Making a bootstrap see the offset charge of a loop of three Josephson junctions

Superconducting islands 1 and 2 and the ground, 0, are joined by the junctions 1–0, 1–2 (area 2, two pairs at a time, flux phase π) and 2–0 (area 0.5). A junction of the default area, 1, has capacitance C and Josephson energy 1, in units of e²/2C. A further capacitance 2C joins 1–0. H = 4(n − g)ᵀc⁻¹(n − g) + V, where c is the capacitance matrix in units of C, nⱼ = −i ∂/∂φⱼ counts Cooper pairs, with no cut-off, the offset charges are g = (0.3, 0.75), and
  V = −cos φ₁ − 0.5 cos φ₂ + 2 cos(2φ₁ − 2φ₂).
Bound the ground energy E₀.

Bounds, including those on ε and the shift, are rounded outwards (lower ones down, upper ones up). Gaps and percentages come from the printed numbers.

Here c = [5, −2; −2, 2.5], so the charging energy at g = 0 is (20n₁² + 32n₁n₂ + 40n₂²)/17. With the offsets it is (200n₁² + 320n₁n₂ + 400n₂² − 360n₁ − 696n₂ + 315)/170. With uⱼ = exp(iφⱼ), n − g has the same commutators as n, so squares alone can't prove more than the ground energy at g = 0. But charges are integers, which makes each of these products P nonnegative:
  n₁(n₁ − 1), n₂(n₂ − 1), (n₁ + n₂ − 1)(n₁ + n₂ − 2), (n₁ − n₂)(n₁ − n₂ + 1)

The bound that ignores the offset is min ε, where ε is the local energy of any exp F at g = 0. Take
  F = 0.45 cos φ₁ + 0.11 cos φ₂ − 0.25 cos(2φ₁ − 2φ₂)
  ∂₁F = −0.45 sin φ₁ + 0.5 sin(2φ₁ − 2φ₂)
  ∂₂F = −0.11 sin φ₂ − 0.5 sin(2φ₁ − 2φ₂)
  ε = (−5767 − 8000 cos φ₁ − 4100 cos φ₂ + 2025 cos 2φ₁ + 792 cos(φ₁ + φ₂) − 792 cos(φ₁ − φ₂) + 242 cos 2φ₂ + 1320 cos(2φ₁ − φ₂) + 900 cos(φ₁ − 2φ₂) + 6000 cos(2φ₁ − 2φ₂) − 900 cos(3φ₁ − 2φ₂) − 1320 cos(2φ₁ − 3φ₂) + 3500 cos(4φ₁ − 4φ₂))/17000
A sum of squares proves ε ≥ −1.18, so E₀ ≥ −1.18. With more harmonics,
  F = 0.61 cos φ₁ + 0.16 cos φ₂ − 0.03 cos 2φ₁ − 0.01 cos(2φ₁ − φ₂) − 0.29 cos(2φ₁ − 2φ₂) + 0.01 cos(2φ₁ − 3φ₂) − 0.01 cos(4φ₁ − 4φ₂)
  ε = (−45081 − 20340 cos φ₁ − 9180 cos φ₂ + 6669 cos 2φ₁ + 7808 cos(φ₁ + φ₂) − 7076 cos(φ₁ − φ₂) + 1900 cos 2φ₂ − 3660 cos 3φ₁ − 768 cos(2φ₁ + φ₂) + 9264 cos(2φ₁ − φ₂) + 7076 cos(φ₁ − 2φ₂) − 24 cos 3φ₂ + 180 cos 4φ₁ − 732 cos(3φ₁ − φ₂) + 3584 cos(2φ₁ − 2φ₂) + 244 cos(φ₁ − 3φ₂) + 72 cos(4φ₁ − φ₂) − 7076 cos(3φ₁ − 2φ₂) + 1200 cos(2φ₁ − 3φ₂) + 710 cos(4φ₁ − 2φ₂) − 244 cos(3φ₁ − 3φ₂) + 656 cos(2φ₁ − 4φ₂) + 1720 cos(4φ₁ − 3φ₂) + 488 cos(3φ₁ − 4φ₂) + 1112 cos(4φ₁ − 4φ₂) − 488 cos(5φ₁ − 4φ₂) − 3088 cos(4φ₁ − 5φ₂) + 48 cos(6φ₁ − 4φ₂) + 62 cos(4φ₁ − 6φ₂) + 64 cos(6φ₁ − 5φ₂) + 3248 cos(6φ₁ − 6φ₂) − 160 cos(6φ₁ − 7φ₂) + 112 cos(8φ₁ − 8φ₂))/85000
Now ε ≥ −0.91, so E₀ ≥ −0.91. On the charge states (−1, 1), (0, 0), (0, 1), (1, 1), (2, −1),
  H = [259/170, 0, −0.5, 0, 0; 0, 63/34, −0.25, 0, 0; −0.5, −0.25, 19/170, −0.5, 1; 0, 0, −0.5, 179/170, 0; 0, 0, 1, 0, 851/170],
and the vector (0.26, 0.11, 1, 0.34, −0.18) gives E₀ ≤ −0.40.

Level L imposes ⟨O†O⟩ ≥ 0 on products of up to L of V's exponentials, or up to L − 1 and one charge, and ⟨O†PO⟩ ≥ 0 on products of up to L − 1. The duals are checked exactly. The gap is the distance to the best upper bound, relative to the shift E₀(g) − E₀(0) ≈ 0.0807.

L | free moments | lower bound without P | with P | gap | seconds
1 | 23 | −1.209 | −1.209 | 7.5 | 0.02
2 | 138 | −0.70444 | −0.64919 | 0.58 | 0.6

A trial state with all |nⱼ| ≤ 15 gives E₀ ≤ −0.602. At g = 0, the last bound without P and a similar trial state put E₀(0) in [−0.70444, −0.68332], so the shift lies in [0.0341, 0.1025]. At level 2 the heaviest term with P is about 0.62 O†PO, with P = n₂(n₂ − 1) and O ≈ 1 − 0.1u₂ + 0.2u₁²u₂⁻² + 0.1u₁⁻²u₂², rounded to tenths and without any smaller terms.

kept at level 2 (selected cases) | lower bound | part of the full gain
no P | −0.70444 | 0%
only ⟨P⟩ ≥ 0 | −0.70444 | 0%
only single islands' P | −0.64919 | 100%
only P = n₁(n₁ − 1) | −0.69103 | 24.3%
only P = n₂(n₂ − 1) | −0.64947 | 99.5%
only P = (n₁ + n₂ − 1)(n₁ + n₂ − 2) | −0.70444 | 0%
everything | −0.64919 | 100%

The last optimum without P has ⟨n⟩ = g, and its least ⟨P⟩ is ⟨n₂(n₂ − 1)⟩ = 0.0076, so ⟨P⟩ ≥ 0 by itself doesn't exclude it.

As the first offset varies, with the products P shifted to follow it:

g₁ | E₀, from level 2 and a trial state
0 | [−0.639, −0.592]
0.2 | [−0.650, −0.606]
0.4 | [−0.643, −0.592]
0.6 | [−0.613, −0.566]
0.8 | [−0.611, −0.567]